Counting the levels of a potential that changes its power

In the continuum in three dimensions, H = −∇² + V(r) (ħ = 1, mass ½), with V(r) = 4r²/√(1 + r²). For E = 18, 15 and 11, limit the number N(ℓ) of levels below E with angular momentum ℓ, and the total Σ(2ℓ + 1)N(ℓ).

Limits and their constants are rounded outwards to the digits shown (lower ones down, upper ones up), before being turned into whole counts. The tables' limits and the percentages come from the printed numbers.

In t = ln r, N(ℓ) counts the levels of −d²/dt² − q below −λ², where λ = ℓ + ½ and q = r²(E − V). At E = 18, q = 18r² − 4r⁴/√(1 + r²), which peaks at r ≈ 3.1 and vanishes at 4.60. As q ≤ 59.61 ≤ 8.5², only ℓ ≤ 7 can count (Hardy). Each nodal interval needs its own share of ∫q₊^p dt, where q₊ = max(q, 0) (Bargmann for p = 1, otherwise Glaser–Martin–Grosse–Thirring):
∫q₊ dt ≈ 67.514, times 1/2, gives N ≤ 33.76/λ
∫q₊² dt ≈ 2723.2, times 3/16, gives N ≤ 510.6/λ³
∫q₊⁴ dt ≈ 6684700, times 945/8192, gives N ≤ 771200/λ⁷
∫√q₊ dt ≈ 13.408, times 2/π, gives N ≤ 8.54, as V is monotonic (Calogero–Cohn)
Solvable wells in t, with y ∝ r^b, give both limits. Morse's c + A(2y − y²) has ⌈(√A − √(λ² − c))/|b| − ½⌉ levels. A negative count means none. Interval arithmetic proves:
(a) Aimed at ℓ = 0, y = (r/3.1)² allows q ≥ 59(2y − y²), so N ≥ ⌈3.340 − λ/2⌉.
(b) Aimed at ℓ = 0, y = (r/3.1)^(3/2) allows q ≤ 61(2y − y²), so N ≤ ⌈4.707 − 2λ/3⌉.
The table has the three integral limits that depend on λ, which are to be rounded down, and the lettered ones, which are to be rounded up. Then come the range that all the limits prove, Calogero and Cohn's included, and the true N from a validated node count.
ℓ | p=1 | p=2 | p=4 | (a) | (b) | proved | N
0 | 67.6 | 4090 | 98800000 | 3.09 | 4.38 | 4–5 | 4
1 | 22.6 | 152 | 45200 | 2.59 | 3.71 | 3–4 | 3
2 | 13.6 | 32.7 | 1270 | 2.09 | 3.05 | 3–4 | 3
3 | 9.65 | 11.91 | 120 | 1.59 | 2.38 | 2–3 | 2
4 | 7.51 | 5.61 | 20.7 | 1.09 | 1.71 | 2 | 2
5 | 6.14 | 3.07 | 5.07 | 0.59 | 1.05 | 1–2 | 1
6 | 5.20 | 1.86 | 1.58 | 0.09 | 0.38 | 1 | 1
7 | 4.51 | 1.22 | 0.58 | −0.41 | −0.29 | 0 | 0
The total, 84, is bracketed by 4 + 9 + 15 + 14 + 18 + 11 + 13 = 84 and 5 + 12 + 20 + 21 + 18 + 22 + 13 = 111. For ℓ ≤ 7, Bargmann alone allows 515, and all the integrals 219. Numerically, as λ rises from ½, N drops at λ ≈ 1.498, 3.344, 5.122 and 6.861. These have Σλ ≈ 16.825 and Σλ³ ≈ 498.10, which are 50% and 98% of their Lieb–Thirring limits, 33.76 and 510.6.

At E = 15, q = 15r² − 4r⁴/√(1 + r²), which peaks at r ≈ 2.6 and vanishes at 3.87. As q ≤ 35.8 ≤ 6.5², only ℓ ≤ 5 can count. The integrals are about 40.500, 982.07, 870170 and 10.371, so N ≤ 20.26/λ, 184.2/λ³, 100400/λ⁷ and 6.61.
(a) Aimed at ℓ = 0, y = (r/2.6)² allows q ≥ 35(2y − y²), so N ≥ ⌈2.458 − λ/2⌉.
(b) Aimed at ℓ = 0, y = (r/2.6)^(3/2) allows q ≤ 36(2y − y²), so N ≤ ⌈3.500 − 2λ/3⌉.
ℓ | p=1 | p=2 | p=4 | (a) | (b) | proved | N
0 | 40.6 | 1480 | 12900000 | 2.20 | 3.17 | 3–4 | 3
1 | 13.6 | 54.6 | 5880 | 1.70 | 2.50 | 2–3 | 3
2 | 8.11 | 11.8 | 165 | 1.20 | 1.84 | 2 | 2
3 | 5.79 | 4.30 | 15.7 | 0.70 | 1.17 | 1–2 | 1
4 | 4.51 | 2.03 | 2.69 | 0.20 | 0.50 | 1 | 1
5 | 3.69 | 1.11 | 0.66 | −0.30 | −0.16 | 0 | 0
The total, 38, is bracketed by 3 + 6 + 10 + 7 + 9 = 35 and 4 + 9 + 10 + 14 + 9 = 46.

At E = 11, q = 11r² − 4r⁴/√(1 + r²), which peaks at r ≈ 1.9 and vanishes at 2.91. As q ≤ 15.45 ≤ 4.5², only ℓ ≤ 3 can count. The integrals are about 17.371, 181.96, 30041 and 6.7703, so N ≤ 8.686/λ, 34.12/λ³, 3466/λ⁷ and 4.32.
(a) Aimed at ℓ = 2, y = (r/1.9)² allows q ≥ −0.6 + 16(2y − y²), so N ≥ ⌈1.500 − √(λ² + 0.6)/2⌉.
(b) Aimed at ℓ = 0, y = (r/2)² allows q ≥ 15(2y − y²), so N ≥ ⌈1.436 − λ/2⌉.
(c) Aimed at ℓ = 0, y = (r/1.9)^(3/2) allows q ≤ 16(2y − y²), so N ≤ ⌈13/6 − 2λ/3⌉.
ℓ | p=1 | p=2 | p=4 | (a) | (b) | (c) | proved | N
0 | 17.4 | 273 | 444000 | 1.03 | 1.18 | 1.84 | 2 | 2
1 | 5.80 | 10.2 | 203 | 0.65 | 0.68 | 1.17 | 1–2 | 1
2 | 3.48 | 2.19 | 5.68 | 0.19 | 0.18 | 0.50 | 1 | 1
3 | 2.49 | 0.80 | 0.54 | −0.30 | −0.32 | −0.16 | 0 | 0
The total, 10, is bracketed by 2 + 3 + 5 = 10 and 2 + 6 + 5 = 13.

Where the rounded working above lands on a short decimal, the bound is taken one unit further out, to allow for the digits not shown.